Bose–Hubbard model on the chain at fixed chemical potential: moment bootstrap

Each site of the infinite chain holds any number of bosons, n = b†b. A site has 2 neighbours.
H = −Σ_⟨ij⟩ (b_i†b_j + h.c.) + 6 Σ n_i(n_i − 1) − 2 Σ n_i.
Bound e, the lowest energy per site over all particle numbers.

Bounds and proved ranges are rounded outwards (lower ends down, upper ends up). Gaps come from the rounded bounds.

For a first lower bound, dropping (b_i − b_j)†(b_i − b_j) ≥ 0 from every bond leaves 6n(n − 1) − 4n on each site. For n = 0, 1, 2, … this convex function starts 0, −4, 4, 24, so e ≥ −4.

Trial states give the upper bounds −2.0785 from a mean-field product with ⟨n⟩ = 0.89 and |⟨b⟩| = 0.49; −2.2474 from a product of clusters of 4 sites; −2.2299, −2.3307, −2.3308 and −2.3308 from matrix-product states of bond dimension 2, 4, 8 and 12.

The bootstrap works with the moments of a large periodic lattice's ground state, which stays a ground state when averaged over the space group, complex conjugation and the global phase. Let 1 be a neighbour of site 0, and average over the choices. Then
e = −2⟨n⟩ + 6⟨b†²b²⟩ − 2⟨b₀†b₁⟩.
Minimizing this under constraints that the ground state obeys gives a lower bound. For any operators O, the matrix ⟨O†O′⟩ is positive (positivity), and ⟨[H, O]⟩ = 0 (stationarity). As no O can lower the energy, the matrix G(O, O′) = ½⟨O†[H, O′] + O′†[H, O]⟩ is positive too (stability). For example,
G(b, b) = 2⟨n⟩ − 12⟨b†²b²⟩ + 2⟨b₀†b₁⟩
G(b†, b†) = −2 + 22⟨n⟩ + 12⟨b†²b²⟩ − 2⟨b₀†b₁⟩
G(n, n) = 2⟨b₀†b₁⟩
G(b², b²) = −8⟨b†²b²⟩ − 24⟨b†³b³⟩ + 4⟨b₀†²b₀b₁⟩
G(b†b², b†b²) = −10⟨b†²b²⟩ − 34⟨b†³b³⟩ − 12⟨b†⁴b⁴⟩ + 4⟨b₀†²b₀b₁⟩ + 2⟨b₀†³b₀²b₁⟩
G(b†², b†²) = 16 + 176⟨n⟩ + 152⟨b†²b²⟩ + 24⟨b†³b³⟩ − 8⟨b₀†b₁⟩ − 4⟨b₀†²b₀b₁⟩
G(b, b†b²) = −10⟨b†²b²⟩ − 12⟨b†³b³⟩ + 2⟨b₀†²b₀b₁⟩

The first rung is positivity for the operators 1, b₀², b₀³, and b, b† and n on site 0 and its 2 neighbours. Later rungs add stationarity and stability, which grow with the moments in use, and these groups of operators with their adjoints (not counting any that the first rung has):
hops (16 operators): b_i†b_j, n_j on bonds with an end within two steps
far (24 operators): b within seven steps
two-step (6 operators): b_i†b_k for two-step paths that contain site 0
cubics (70 operators): b_i, n_i b_i, n_i b_j, b_i†b_j² on the hops' bonds
pairs (25 operators): b_i², b_i b_j there
quartics (37 operators): b_i†²b_i², b_i†²b_i b_j, n_i n_j there
integers: ⟨O†(n₀ − m)(n₀ − m − 1)O′⟩ is positive, for m = 0…3 and O of degree 2 or less
Each dual certificate is checked in interval arithmetic. Its residual is controlled by a priori bounds ⟨b†ᵏbᵏ⟩ ≤ 1.4, 0.45, 0.15, 0.066, … for k = 1, 2, …, which follow from G(bᵏ, bᵏ) ≥ 0.

Each row keeps the earlier constraints. Where there was a choice, the first column shows the gap that each candidate would leave, and the best was taken. Gaps to −2.3308 are relative to the size of the best trial state's hopping energy, which is 0.657.
gap if added | added | moments | largest matrix | e ≥ | gap | seconds (other candidates excluded)
– | first rung | 7 | 4 | −4.0001 | 254% | 0.02
– | stationarity and stability | 10 | 4 | −4.0001 | 254% | 0.02
hops 68%, far 254%, two-step 193%, cubics 12%, pairs 254%, quartics 254%, integers 253%* | cubics | 118 | 38 | −2.4105 | 12% | 0.1
hops 12%, far 12%, two-step 12%, pairs 4.0%, quartics 12%, integers 3.4% | integers | 533 | 38 | −2.3533 | 3.4% | 1
hops 3.4%, far 3.2%, two-step 3.3%, pairs 3.2%, quartics 3.4% | far | 638 | 46 | −2.3518 | 3.2% | 1
hops 3.2%, two-step 3.2%, pairs 3.1%, quartics 3.2% | pairs | 725 | 46 | −2.3509 | 3.1% | 2
hops 3.0%, two-step 3.0%, quartics 2.9% | quartics | 777 | 46 | −2.3496 | 2.9% | 2
hops 2.0%, two-step 2.7% | hops | 888 | 57 | −2.3437 | 2.0% | 2
– | two-step | 956 | 63 | −2.3384 | 1.2% | 3
The last rung has 93 stationarity equations. Its gap is 30% without stability, 3.0% without cubics, 2.8% without quartics, 2.7% without hops, 2.3% without integers, 2.0% without two-step, 1.4% without pairs, 1.4% without stationarity and still 1.2% without far. An asterisk means that the solver stalled short of the optimum, and the entry is the best that was certified with those constraints or some of them.

Some optimal moments of the first and last rungs follow. They are uncertified, and quantities at an optimum use their unrounded values. Extremizing a moment on the last rung, with the energy held below the best trial state's, proves a range for it. A dash marks a first-rung moment that isn't in e.
moment | first rung | last rung | proved range
⟨n⟩ | 1.000 | 0.994 | 0.952 to 1.001
⟨b†²b²⟩ | 0.0000 | 0.0566 | 0.0513 to 0.0600
⟨b₀†b₁⟩ | 1.000 | 0.345 | 0.321 to 0.378
⟨n₀n₁⟩ | – | 0.96 | 0.87 to 0.98
⟨b†³b³⟩ | – | 0.00079 | 0.00050 to 0.00099
At the last optimum, G(b, b†b²)² ≤ G(b, b) G(b†b², b†b²) reads 0.225² ≤ 2.00 × 0.117. The bounds leave open whether the density is exactly 1. Maximizing e under the same constraints, with no trial state, gives e ≤ −2.1906. In all, −2.3384 ≤ e ≤ −2.3308. Fitted to the last rung's moments, the operator A ≈ b₀ + 9.79n₀b₀ − 1.4 Σ_j b_j − 0.24n₀ Σ_j b_j − 1.3 Σ_j n_j b_j has ⟨A†A⟩ = 0.044 before rounding, against 0.99 for its first term alone, so its square is a nearly tight constraint.

With stationarity, stability, cubics, integers and far added, at other chemical potentials:
coefficient of Σ n | e ≥ | trial state's e | ⟨n⟩
1 | −0.283 | −0.241 | 0.28 to 0.54
−5 | −5.359 | −5.330 | 0.993 to 1.020
−8 | −8.45 | −8.33 | 0.99 to 1.29